Where Temple's bound loses for ¹A₁, ³A₁ and ³B₂ in He₃H⁵⁺ (triangle with a tail, R = 1.25 bohr)

Two electrons move in the continuum around fixed nuclei: He(1), He(2) and H form an equilateral triangle of side R, and He(3) is a distance R beyond H, on the line from the triangle's centre, where R = 1.25. In atomic units Ĥ = h₁ + h₂ + 1/r₁₂, with h = −∇²/2 − 2/r_He(1) − 2/r_He(2) − 1/r_H − 2/r_He(3). Energies omit the nuclear repulsion, 3·2/1.25 + 4/1.25 + 2·4/2.415 ≈ 11.313. The point group is C2v, with He(1) at (0, 0.63, −0.82), He(2) at (0, −0.63, −0.82), H at (0, 0, 0.26) and He(3) at (0, 0, 1.51). In each of the sectors ¹A₁ (totally symmetric), ³A₁ and ³B₂ (transforming like y), the levels are E₀ ≤ E₁ ≤ …, with each multiplet counted once. How is a trial function's residual spread over kinetic energy, and what does weighting it gain?

Bounds are rounded outwards (lower ones and ρ down, upper ones up), and gaps and percentages come from the printed numbers. Gaps, w and w·m are rounded up, and shares of ‖r‖² down.

Certified lower bounds on the levels of h include −5.797 (1a₁), −4.633 (2a₁), −4.363 (1b₂), −3.452 (3a₁), −2.647 (2b₂) and −2.545 (4a₁). Their sums bound the levels of Ĥ, as the repulsion is positive. Bazley's projection, 1/r₁₂ ≥ (Q r₁₂ Q)⁻¹ with Q spanned by the pairs of 37 orbitals, restores part of it:

sector | some low configurations without repulsion | Bazley's E₀ ≥ | Bazley's E₁ ≥
¹A₁ | (1a₁)² −11.594, 1a₁ 2a₁ −10.430, (2a₁)² −9.266 | −10.602 | −9.789
³A₁ | 1a₁ 2a₁ −10.430, 1a₁ 3a₁ −9.249, 1a₁ 4a₁ −8.342 | −9.908 | −8.625
³B₂ | 1a₁ 1b₂ −10.160, 2a₁ 1b₂ −8.996, 1a₁ 2b₂ −8.444 | −9.447 | −8.493

For a normalized ψ of K symmetrized correlated Gaussians, λ = ⟨Ĥ⟩ is an upper bound and r = (Ĥ − λ)ψ is the residual. If λ < ρ ≤ E₁, then (Ĥ − E₀)(Ĥ − ρ) ≥ 0, which gives Temple's E₀ ≥ λ − ‖r‖²/(ρ − λ). Even with half its kinetic energy, h is certified to stay above −8.3. So with T the electrons' kinetic energy and any s > 0, Ĥ + c ≥ (T + s)/2 for c = 16.6 + s/2. Dividing the product by Ĥ + c discounts the residual's short wavelengths, and gives the weighted bound E₀ ≥ λ − μ(ρ + c)/(ρ − λ) for a certified μ ≥ 2⟨r|(T + s)⁻¹|r⟩. Both norms are rounded up far enough to cover the rounding of λ.

Both norms come from m(t) = ⟨r|exp(−tT)|r⟩, in which kinetic energies above about 1/t are damped: ‖r‖² = m(0), and μ must be at least 2∫exp(−st)m(t)dt over t > 0. That integrand is convex, so trapezoids overestimate it, and any μ ≥ Σ w·m will do. The weight w is exp(−st) times the lengths of the intervals beside t, with 2/s for the unbounded one. Each sector's first table has m for several bases, and that sum for the largest, all rounded up. Its second compares some smaller bases' gaps with their error, estimated by the height δ of their λ above the best one.

¹A₁ has ρ = −9.789, s = 2 and c = 17.6:

t | m, K = 16 | m, K = 64 | m, K = 256 | w | w·m
0 | 2.79 | 0.842 | 0.126 | 5.00×10⁻⁶ | 6.30×10⁻⁷
5×10⁻⁶ | not computed | not computed | 0.0116 | 2.00×10⁻⁵ | 2.32×10⁻⁷
2×10⁻⁵ | not computed | not computed | 0.00454 | 9.50×10⁻⁵ | 4.32×10⁻⁷
0.0001 | not computed | 0.129 | 0.00153 | 0.000480 | 7.35×10⁻⁷
0.0005 | 0.863 | 0.0429 | 0.000513 | 0.00190 | 9.75×10⁻⁷
0.002 | 0.454 | 0.0151 | 0.000196 | 0.00947 | 1.86×10⁻⁶
0.01 | 0.154 | 0.00420 | 5.86×10⁻⁵ | 0.0471 | 2.77×10⁻⁶
0.05 | 0.0333 | 0.000796 | 1.11×10⁻⁵ | 0.172 | 1.91×10⁻⁶
0.2 | 0.00596 | 9.33×10⁻⁵ | 1.43×10⁻⁶ | 0.637 | 9.11×10⁻⁷
1 | 0.000496 | 5.22×10⁻⁶ | 8.66×10⁻⁸ | 0.244 | 2.12×10⁻⁸

The sum is at most 1.05×10⁻⁵. With μ = 1.05×10⁻⁵ and λ = −10.542418 the gap is 1.05×10⁻⁵·7.811/0.753418 ≤ 0.000109, against Temple's 0.126/0.753418 ≤ 0.168. So E₀ ∈ [−10.542527, −10.542418].

K | λ | δ | ‖r‖² | μ | Temple gap/δ | weighted gap/δ
4 | −10.435 | 0.107 | 6.98 | 0.196 | 101 | 22
8 | −10.498 | 0.0444 | 5.27 | 0.0929 | 167 | 23
16 | −10.531 | 0.0114 | 2.79 | 0.0243 | 330 | 22
32 | −10.5403 | 0.00212 | 1.56 | 0.00547 | 979 | 27
64 | −10.54214 | 0.000278 | 0.842 | 0.000767 | 4022 | 29

³A₁ has ρ = −8.625, s = 5 and c = 19.1:

t | m, K = 16 | m, K = 64 | m, K = 256 | w | w·m
0 | 2.96 | 0.782 | 0.114 | 5.00×10⁻⁶ | 5.70×10⁻⁷
5×10⁻⁶ | not computed | not computed | 0.00936 | 2.00×10⁻⁵ | 1.88×10⁻⁷
2×10⁻⁵ | not computed | not computed | 0.00410 | 9.50×10⁻⁵ | 3.90×10⁻⁷
0.0001 | not computed | 0.0813 | 0.00142 | 0.000480 | 6.82×10⁻⁷
0.0005 | 0.746 | 0.0288 | 0.000512 | 0.00190 | 9.73×10⁻⁷
0.002 | 0.340 | 0.0116 | 0.000190 | 0.00941 | 1.79×10⁻⁶
0.01 | 0.132 | 0.00335 | 4.97×10⁻⁵ | 0.0457 | 2.28×10⁻⁶
0.05 | 0.0281 | 0.000659 | 8.85×10⁻⁶ | 0.148 | 1.31×10⁻⁶
0.2 | 0.00404 | 8.73×10⁻⁵ | 9.93×10⁻⁷ | 0.203 | 2.02×10⁻⁷

The sum is at most 8.39×10⁻⁶. With μ = 8.39×10⁻⁶ and λ = −9.8916237 the gap is 8.39×10⁻⁶·10.475/1.2666237 ≤ 0.0000694, against Temple's 0.114/1.2666237 ≤ 0.0901. So E₀ ∈ [−9.8916931, −9.8916237].

K | λ | δ | ‖r‖² | μ | Temple gap/δ | weighted gap/δ
2 | −9.549 | 0.343 | 9.81 | 0.474 | 31 | 16
4 | −9.777 | 0.115 | 8.66 | 0.199 | 65 | 16
8 | −9.852 | 0.0396 | 5.34 | 0.0614 | 110 | 13
32 | −9.8901 | 0.00152 | 1.70 | 0.00314 | 884 | 17
64 | −9.89140 | 0.000224 | 0.782 | 0.000550 | 2757 | 20

³B₂ has ρ = −8.493, s = 5 and c = 19.1:

t | m, K = 16 | m, K = 64 | m, K = 256 | w | w·m
0 | 3.25 | 0.696 | 0.100 | 5.00×10⁻⁶ | 5.00×10⁻⁷
5×10⁻⁶ | not computed | not computed | 0.00612 | 2.00×10⁻⁵ | 1.23×10⁻⁷
2×10⁻⁵ | not computed | 0.165 | 0.00235 | 9.50×10⁻⁵ | 2.24×10⁻⁷
0.0001 | not computed | 0.0635 | 0.000873 | 0.000480 | 4.20×10⁻⁷
0.0005 | 0.734 | 0.0203 | 0.000341 | 0.00190 | 6.48×10⁻⁷
0.002 | 0.287 | 0.00730 | 0.000144 | 0.00941 | 1.36×10⁻⁶
0.01 | 0.0854 | 0.00231 | 4.68×10⁻⁵ | 0.0457 | 2.14×10⁻⁶
0.05 | 0.0171 | 0.000504 | 8.81×10⁻⁶ | 0.148 | 1.31×10⁻⁶
0.2 | 0.00273 | 6.29×10⁻⁵ | 9.56×10⁻⁷ | 0.203 | 1.95×10⁻⁷

The sum is at most 6.92×10⁻⁶. With μ = 6.92×10⁻⁶ and λ = −9.4166380 the gap is 6.92×10⁻⁶·10.607/0.9236380 ≤ 0.0000795, against Temple's 0.100/0.9236380 ≤ 0.109. So E₀ ∈ [−9.4167175, −9.4166380].

K | λ | δ | ‖r‖² | μ | Temple gap/δ | weighted gap/δ
1 | −8.934 | 0.483 | 11.9 | 0.634 | 56 | 32
2 | −9.257 | 0.160 | 9.98 | 0.222 | 82 | 19
4 | −9.346 | 0.0706 | 6.66 | 0.102 | 111 | 18
8 | −9.391 | 0.0256 | 4.84 | 0.0402 | 211 | 19
32 | −9.4154 | 0.00124 | 1.48 | 0.00248 | 1294 | 23

At most 2.72 m(t) of ‖r‖² can lie at kinetic energies T < 1/t, so the rest lies higher. That share is shown for the largest basis, using a lower bound on its ‖r‖². The table also gives the factors by which the error and the two norms fall as K grows, and the enclosure's width relative to the ionization energy (the ion's ground energy, from a separate trial function, less this level's upper bound: −5.788 + 10.542 = 4.754 for ¹A₁, −5.788 + 9.891 = 4.103 for ³A₁, −5.788 + 9.416 = 3.628 for ³B₂).

sector | share of ‖r‖² | K | δ falls by | μ by | ‖r‖² by | width | seconds for the largest basis
¹A₁ | 1 − 2.72·0.0116/0.125 ≥ 74% at T > 200000 | 16 → 64 | 41 | 32 | 3.3 | 0.0023% | 56
³A₁ | 1 − 2.72·0.00936/0.113 ≥ 77% at T > 200000 | 8 → 64 | 177 | 112 | 6.8 | 0.0017% | 54
³B₂ | 1 − 2.72·0.00612/0.0999 ≥ 83% at T > 200000 | 4 → 32 | 57 | 41 | 4.5 | 0.0022% | 54